Is there a complete gap above band 1 of a hexagonal lattice with plane group p3m1?

An atom in the infinite continuum has H = −∇² + V with

V = −0.3 [cos x + cos y + cos(x − y)] − 0.4 [sin x − sin y − sin(x − y)] + 0.1 [cos 2x + cos 2y + cos(2x − 2y)].

The coordinates are the phases bᵢ·r of the cell's reciprocal basis, so ∇² = ∂x² + ∂x∂y + ∂y², with energies in units of ħ²b₁²/2m. Reciprocal vectors G = (h, j) have integer entries, and |G|² = h² + hj + j². Bound Δ = min E₂(k) − max E₁(k), over the whole Brillouin zone of the primitive cell.

Bounds are rounded outwards (lower ones down, upper ones up), and squared distances are rounded up. Percentages and bounds on Δ come from the printed numbers, unless marked “before rounding” or “by slope”.

Term by term V ≥ −(0.3×3 + 0.4×3 + 0.1×3) = −2.4, and subdividing the cell proves V ≥ v = −0.74. Treated as separate oscillators (uncertified), the wells give no gap above band 1, to the digits shown.

well at (in units of π) | per primitive cell | V | curvatures κ | quanta √(2κ) | lowest level
(2/3, 4/3) | 1 | −0.739 | 0.595, 0.595 | 1.09, 1.09 | 0.351
(0.23, 0.46) | 3 | −0.692 | 0.249, 0.665 | 0.706, 1.15 | 0.236

Symmetry and time reversal leave 1/12 of the zone, a triangle with corners Γ = (0, 0), M = (1/2, 0) and K = (1/3, 1/3), where |k|² ≤ 1/3. Plane waves up to a cutoff give upper bounds. On the rest H(k) ≥ d(G) = (|G| − |k|max)² − 0.74. If every d exceeds 0.6, subtracting Σ V|G⟩⟨G|V/(d − 0.6) over them (Schur) gives a lower matrix, whose levels below 0.6 are lower bounds at every k. Where a coarse search puts the edges, the two matrices give:

G² up to | waves | least d | E₁ at K | E₂ at K
3 | 13 | (√4 − 0.577)² − 0.74 ≈ 1.3 | [−0.095, −0.051] | [−0.012, 0.063]
4 | 19 | (√7 − 0.577)² − 0.74 ≈ 3.5 | [−0.0622, −0.0604] | [0.0392, 0.0437]
13 | 55 | (√16 − 0.577)² − 0.74 ≈ 11.0 | [−0.061368, −0.061365] | [0.041129, 0.041133]

With 55 waves, the symmetry points and corners show that Δ ≤ 0.042 + 0.062 = 0.104:

k | levels for V = 0 | E₁ | E₂
Γ | 0, 1 (×6) | [−0.238, −0.237] | [0.515, 0.516]
M | 1/4 (×2) | [−0.104, −0.103] | [0.087, 0.088]
K | 1/3 (×3) | [−0.062, −0.061] | [0.041, 0.042]

In between, use that H(k) − |k|² is affine in k. Cut the domain into six cells and freeze the lowest state of each centre. Its energy is at least E₁ and convex in k, so the corners prove E₁ ≤ −0.034:

corners | top Ritz value there
Γ, M, (1/6, 1/6) | −0.217, −0.035, −0.171
(1/6, 1/6), (1/3, 1/12), (1/4, 1/4) | −0.169, −0.130, −0.101
(1/4, 1/4), (1/3, 1/12), (1/3, 5/24) | −0.103, −0.130, −0.087
(1/4, 1/4), (1/3, 5/24), K | −0.098, −0.088, −0.039
(1/3, 1/12), (5/12, 1/6), K | −0.112, −0.080, −0.034
(1/3, 1/12), M, (5/12, 1/6) | −0.116, −0.095, −0.079

For E₂, cut the domain afresh, and in each cell add to the lower matrix a large multiple of the projector on the centre's lowest state. That has rank one, so the least eigenvalue μ is still at most E₂. For any point c, μ − |k − c|² is concave in k, so its least value at the corners bounds the whole cell. With rounded entries this gives E₂ ≥ 0.022:

corners | μ there | c | squared distance to c | least difference
Γ, M, (1/6, 1/6) | 0.514, 0.035, 0.226 | M | 0.250, 0, 0.084 | 0.035
(1/6, 1/6), (1/3, 1/12), (1/4, 1/4) | 0.225, 0.138, 0.098 | (1/4, 1/4) | 0.021, 0.021, 0 | 0.098
(1/4, 1/4), (1/3, 1/12), (1/3, 5/24) | 0.098, 0.139, 0.075 | (1/3, 5/24) | 0.006, 0.016, 0 | 0.075
(1/4, 1/4), (1/3, 5/24), K | 0.095, 0.075, 0.026 | K | 0.021, 0.016, 0 | 0.026
(1/3, 1/12), (5/12, 1/6), K | 0.126, 0.064, 0.022 | K | 0.063, 0.021, 0 | 0.022
(1/3, 1/12), M, (5/12, 1/6) | 0.125, 0.081, 0.065 | (0.43, 0.15) | 0.021, 0.017, 0.001 | 0.064

Conversely, E₁ ≥ −0.0613679 at K and E₂ ≤ 0.0411329 there too, so Δ ≤ 0.1025008. The slack is the distance to that, as a share of its size. Now bisect the worst cell repeatedly, each half keeping its parent's bound if that is better. Here the corner values and distances aren't rounded. For comparison, the last column uses only that √(E + 0.74) has slope at most 1 in k, with at least as many cells.

cells | max E₁ ≤ | min E₂ ≥ | Δ ≥ | slack | time | Δ ≥, by slope
1 + 1 | 0.015 | 0.000 | −0.015 | 115% | 7 ms | −0.876
6 + 6 | −0.034 | 0.022 | 0.056 | 45% | 56 ms | −0.283
24 + 24 | −0.06113 | 0.04104 | 0.10217 | 0.32% | 0.2 s | −0.023
100 + 100 | −0.0613655 | 0.0411290 | 0.1024945 | 0.0061% | 0.98 s | 0.067

So 0.1024945 ≤ Δ ≤ 0.1025008, and the gap is complete. Before rounding, the cutoff's uncertainty in the two levels behind the upper bound makes up nearly all of this interval. Discarding the cells whose bounds rule them out puts the maximum within 0.0023 of K and the minimum within 0.0023 of K, up to symmetry.

The same proof at other depths gives:

V scaled by | max E₁ | min E₂ | Δ
0.25 | [0.250, 0.251] | [0.275, 0.276] | [0.024, 0.026]
0.5 | [0.154, 0.155] | [0.207, 0.208] | [0.052, 0.054]
0.75 | [0.050, 0.051] | [0.128, 0.129] | [0.077, 0.079]
1 | [−0.0613679, −0.0613655] | [0.0411290, 0.0411329] | [0.1024945, 0.1025008]